Zero-point energy of singlet PbH₂ with the exact kinetic energy

In singlet PbH₂, let ρ₁ and ρ₂ be the vectors from the central Pb to the two H atoms, in units of 1.855 Å, and θ the angle between them. Put uᵢ = 1/|ρᵢ|, zᵢ = 1 − uᵢ and d = cos θ + 0.006. With the commonest isotopes and the centre of mass removed, in cm⁻¹,

H = −4.861(∇₁² + ∇₂²) − (0.1535∇₁ + 0.1535∇₂)² + V₁ + V₂ + 4.861(u₁² + u₂²)(1400d² + 440d³) + W,
Vᵢ = 129000zᵢ² − 38000zᵢ³ + 20000zᵢ⁶,
W = −180z₁z₂ − 680(z₁u₁d + z₂u₂d).

The potential was fitted to B3LYP/def2-TZVPP gradients near equilibrium, except for the sixth powers, which were added to keep each Vᵢ above most of its quadratic term. The rounded numbers define H. Bound the lowest of its levels E₀ ≤ E₁ ≤ … with zero angular momentum and no exchange symmetry imposed. All claims are about this model, not about experiment.

Bounds, including any figure marked "at least", are rounded outwards (lower ones down, upper ones up), and the coefficients of inequalities in the safe direction. Gaps and percentages come from the printed bounds.

Three steps lead to a solvable operator below H. The term with the sum of gradients is the central Pb atom's kinetic energy, which is nonnegative and is dropped. By Sturm's theorem Vᵢ ≥ 106000zᵢ². And completing squares, −180z₁z₂ ≥ −90(z₁² + z₂²) and −680zᵢuᵢd ≥ −680zᵢ² − 35·4.861uᵢ²d².

At zero angular momentum ψ depends only on the lengths ρᵢ and on c = cos θ, and on ρ₁ρ₂ψ each −∇ᵢ² acts as −∂²/∂ρᵢ² + uᵢ²L², with L² = −∂_c(1 − c²)∂_c. What is left therefore separates, since both bonds see the same angular operator L² + 1365d² + 440d³. Its lowest levels λ are at least 36.11, 108.58 and 179.59, as found in Legendre polynomials with the potential among high degrees replaced by its minimum.

Each bond is then a Kratzer problem k(−∂²/∂ρ² + λu²) + Dz², with levels D(1 − g/n²) for g = D/k and n = v + ½ + √(g + λ + ¼), v = 0, 1, …. For Pb–H, k = 4.861 and D = 106000 − 90 − 680 = 105230, so g ≈ 21647.8 and the lowest has n − √g ≈ 0.623511 and an energy of at least 886.24. Adding the two bonds' energies at the same λ, for quanta (v₁, v₂, angular), gives E₀ ≥ 1772.48 from (0, 0, 0), E₁ ≥ 2465.26 from (0, 0, 1), E₂ ≥ 3139.62 from (0, 0, 2) and E₃ ≥ 3170.65 from (0, 1, 0) (100 ms).

That bound on E₀ is 160.1 under the best upper bound below, or 8.3% of E₀. In the best trial state below (uncertified), the central atom's kinetic energy accounts for 4.6 of it, the lowered stretching curves for 139.1 and the cross terms for 9.3; the other 7.1 is gained by relaxing the state.

Now take ρ₁^163.5 exp(−163ρ₁) ρ₂^163.5 exp(−163ρ₂) (1 − cos θ)^19(1 + cos θ)^18 times a polynomial in ρ₁, ρ₂ and cos θ. All integrals are rational multiples of its norm (3.4 s). The Ritz energy ε is an upper bound, and with E₁ ≥ 2465.26 and the variance σ², Temple's lower bound is ε − σ²/(2465.26 − ε), provided that the denominator is positive.

degree | functions | ε | σ² | Temple's bound | gap/E₀
0 | 1 | 1936.0 | 3411 | 1929.5 | 0.34%
2 | 10 | 1932.9 | 784.3 | 1931.3 | 0.083%
4 | 35 | 1932.596 | 12.01 | 1932.572 | 0.0012%
6 | 84 | 1932.5929 | 1.767 | 1932.5895 | 0.00018%
8 | 165 | 1932.59256 | 0.2290 | 1932.59212 | 2.3×10⁻⁵%
10 | 286 | 1932.59253 | 0.04017 | 1932.59245 | 4.1×10⁻⁶%

So 1932.59245 ≤ E₀ ≤ 1932.59253 for singlet PbH₂. The harmonic frequencies of this H are 1588.2, 1587.0 and 729.2, and half their sum, 1952.2, is too high by at least 19. The best state has ⟨zᵢ⟩ = 0.00884 and ⟨d⟩ = −0.0061, uncertified.

Gaps and ratios use the printed bounds unless stated. Intermediate decimals and uncertified values are each rounded from full precision. The final lower bound is the row of degree 10.